Testing second-order perturbation theory for a hindered plane rotor

(a) A plane rotor has H = −d²/dθ² + V with V = −3 cos 2θ, on 2π-periodic functions and in units of its rotational constant. E₀ is its lowest energy. Let C be the energy through second order in P = V. First order is too high and the second-order term is negative, which suggests E₀ ≥ C. Prove or refute this.
(b) As in (a), with V = −6 cos 2θ.

Bounds are rounded outwards (lower ones down, upper ones up). Gaps and percentages come from the rounded numbers as printed.

(a) The ground state has no node, so work among states even in θ. With c = cos θ ∈ [−1, 1], V = 3 − 6c².

Without P = 3 − 6c² the state is φ = 1, at energy 0. Averaging over the normalized measure, ⟨cⁿ⁺²⟩/⟨cⁿ⟩ = (n + 1)/(n + 2) and odd moments vanish, so ⟨c²⟩ = 1/2 and ⟨c⁴⟩ = 3/8. Then the first order is ⟨−6c² + 3⟩ = −3 + 3 = 0. The correction gφ solves −g″ = 6c² − 3, and matching powers gives g = 3c²/2. The second order is
  ⟨gP⟩ = ⟨−9c⁴ + 9c²/2⟩ = −27/8 + 9/4 = −9/8
so C = −9/8 = −1.125.

For real W(θ), integrating ‖ψ′ + Wψ‖² by parts gives H = A†A + U, with A = d/dθ + W and U = V + W′ − W². As A†A ≥ 0, E₀ ≥ inf U, and a number lies under U if the difference can be written with no negative term. With W = (bc³ + ac) sin θ, U = b²c⁸ + (2ab − b²)c⁶ + (a² − 2ab + 4b)c⁴ + (−a² + 2a − 3b − 6)c² + 3 − a, and inf U is largest near a = 2.83 and b = −0.852. For W = (8c/3 − 2c³/3) sin θ,
  W′ = −8c⁴/3 + 22c²/3 − 8/3 and W² = −4c⁸/9 + 4c⁶ − 32c⁴/3 + 64c²/9
  U = 4c⁸/9 − 4c⁶ + 8c⁴ − 52c²/9 + 1/3
  U + 17/16 = 4c⁸/9 − 4c⁶ + 8c⁴ − 52c²/9 + 67/48 = (c² − 5/8)²[(1 − c²)(3 − 4c²/9) + 13/48] + (1/4)(c² − 11/16)² ≥ 0
so E₀ ≥ −17/16 = −1.0625. That exceeds C, so the claim is true here.

Upper bound. The mean energy of any trial state is at least E₀. Take ψ = 1 + 3c², so that ψ′ = −6c sin θ. Averaging over the normalized measure, ⟨cⁿ⁺²⟩/⟨cⁿ⟩ = (n + 1)/(n + 2) and odd moments vanish, so ⟨c²⟩ = 1/2, ⟨c⁴⟩ = 3/8 and ⟨c⁶⟩ = 5/16. Then
  norm = ⟨9c⁴ + 6c² + 1⟩ = 27/8 + 3 + 1 = 59/8
  kinetic = ⟨−36c⁴ + 36c²⟩ = −27/2 + 18 = 9/2
  potential = ⟨−54c⁶ − 9c⁴ + 12c² + 3⟩ = −135/8 − 27/8 + 6 + 3 = −45/4
and E₀ ≤ (9/2 − 45/4)/(59/8) = −54/59 < −0.91525.

A more flexible state does better. Take ψ = 1 + 2c² + c⁴, so that ψ′ = (−4c³ − 4c) sin θ. With ⟨c⁸⟩ = 35/128 and ⟨c¹⁰⟩ = 63/256 as well,
  norm = ⟨c⁸ + 4c⁶ + 6c⁴ + 4c² + 1⟩ = 35/128 + 5/4 + 9/4 + 2 + 1 = 867/128
  kinetic = ⟨−16c⁸ − 16c⁶ + 16c⁴ + 16c²⟩ = −35/8 − 5 + 6 + 8 = 37/8
  potential = ⟨−6c¹⁰ − 21c⁸ − 24c⁶ − 6c⁴ + 6c² + 3⟩ = −189/128 − 735/128 − 15/2 − 9/4 + 3 + 3 = −351/32
and E₀ ≤ (37/8 − 351/32)/(867/128) = −812/867 < −0.93656.

So −1.06250 ≤ E₀ ≤ −0.93656, a gap of 6.1% of the zero-point energy (2.06). Numerically (uncertified) E₀ ≈ −0.936818. On the same scale the lower bound misses it by 6.1%, and the upper bounds −0.91525 and −0.93656 by 1.0% and 0.013%. C = −1.125 lies below the numerical E₀ by 9.1% of that scale.

(b) With c = cos θ ∈ [−1, 1], V = 6 − 12c².

Without P = 6 − 12c² the state is φ = 1, at energy 0. Averaging over the normalized measure, ⟨cⁿ⁺²⟩/⟨cⁿ⟩ = (n + 1)/(n + 2) and odd moments vanish, so ⟨c²⟩ = 1/2 and ⟨c⁴⟩ = 3/8. Then the first order is ⟨−12c² + 6⟩ = −6 + 6 = 0. The correction gφ solves −g″ = 12c² − 6, and matching powers gives g = 3c². The second order is
  ⟨gP⟩ = ⟨−36c⁴ + 18c²⟩ = −27/2 + 9 = −9/2
so C = −9/2 = −4.5.

With W = ac sin θ, U = a²c⁴ + (−a² + 2a − 12)c² + 6 − a, and inf U is largest near a = 2.93. For W = 3c sin θ,
  W′ = 6c² − 3 and W² = 9c² − 9c⁴
  U = 9c⁴ − 15c² + 3
  U + 13/4 = 9c⁴ − 15c² + 25/4 = 9(c² − 5/6)² ≥ 0
so E₀ ≥ −13/4 = −3.25. That exceeds C, so the claim is true here.

Upper bound. Take ψ = 1 + 18c², so that ψ′ = −36c sin θ. Averaging over the normalized measure, ⟨cⁿ⁺²⟩/⟨cⁿ⟩ = (n + 1)/(n + 2) and odd moments vanish, so ⟨c²⟩ = 1/2, ⟨c⁴⟩ = 3/8 and ⟨c⁶⟩ = 5/16. Then
  norm = ⟨324c⁴ + 36c² + 1⟩ = 243/2 + 18 + 1 = 281/2
  kinetic = ⟨−1296c⁴ + 1296c²⟩ = −486 + 648 = 162
  potential = ⟨−3888c⁶ + 1512c⁴ + 204c² + 6⟩ = −1215 + 567 + 102 + 6 = −540
and E₀ ≤ (162 − 540)/(281/2) = −756/281 < −2.6903.

A more flexible state does better. Take ψ = 1 + 3c² + 6c⁴, so that ψ′ = (−24c³ − 6c) sin θ. With ⟨c⁸⟩ = 35/128 and ⟨c¹⁰⟩ = 63/256 as well,
  norm = ⟨36c⁸ + 36c⁶ + 21c⁴ + 6c² + 1⟩ = 315/32 + 45/4 + 63/8 + 3 + 1 = 1055/32
  kinetic = ⟨−576c⁸ + 288c⁶ + 252c⁴ + 36c²⟩ = −315/2 + 90 + 189/2 + 18 = 45
  potential = ⟨−432c¹⁰ − 216c⁸ − 36c⁶ + 54c⁴ + 24c² + 6⟩ = −1701/16 − 945/16 − 45/4 + 81/4 + 12 + 6 = −1107/8
and E₀ ≤ (45 − 1107/8)/(1055/32) = −2988/1055 < −2.8322.

So −3.2500 ≤ E₀ ≤ −2.8322, a gap of 13% of the zero-point energy (3.17). Numerically (uncertified) E₀ ≈ −2.83439. On the same scale the lower bound misses it by 13%, and the upper bounds −2.6903 and −2.8322 by 4.5% and 0.069%. C = −4.5 lies below the numerical E₀ by 53% of that scale.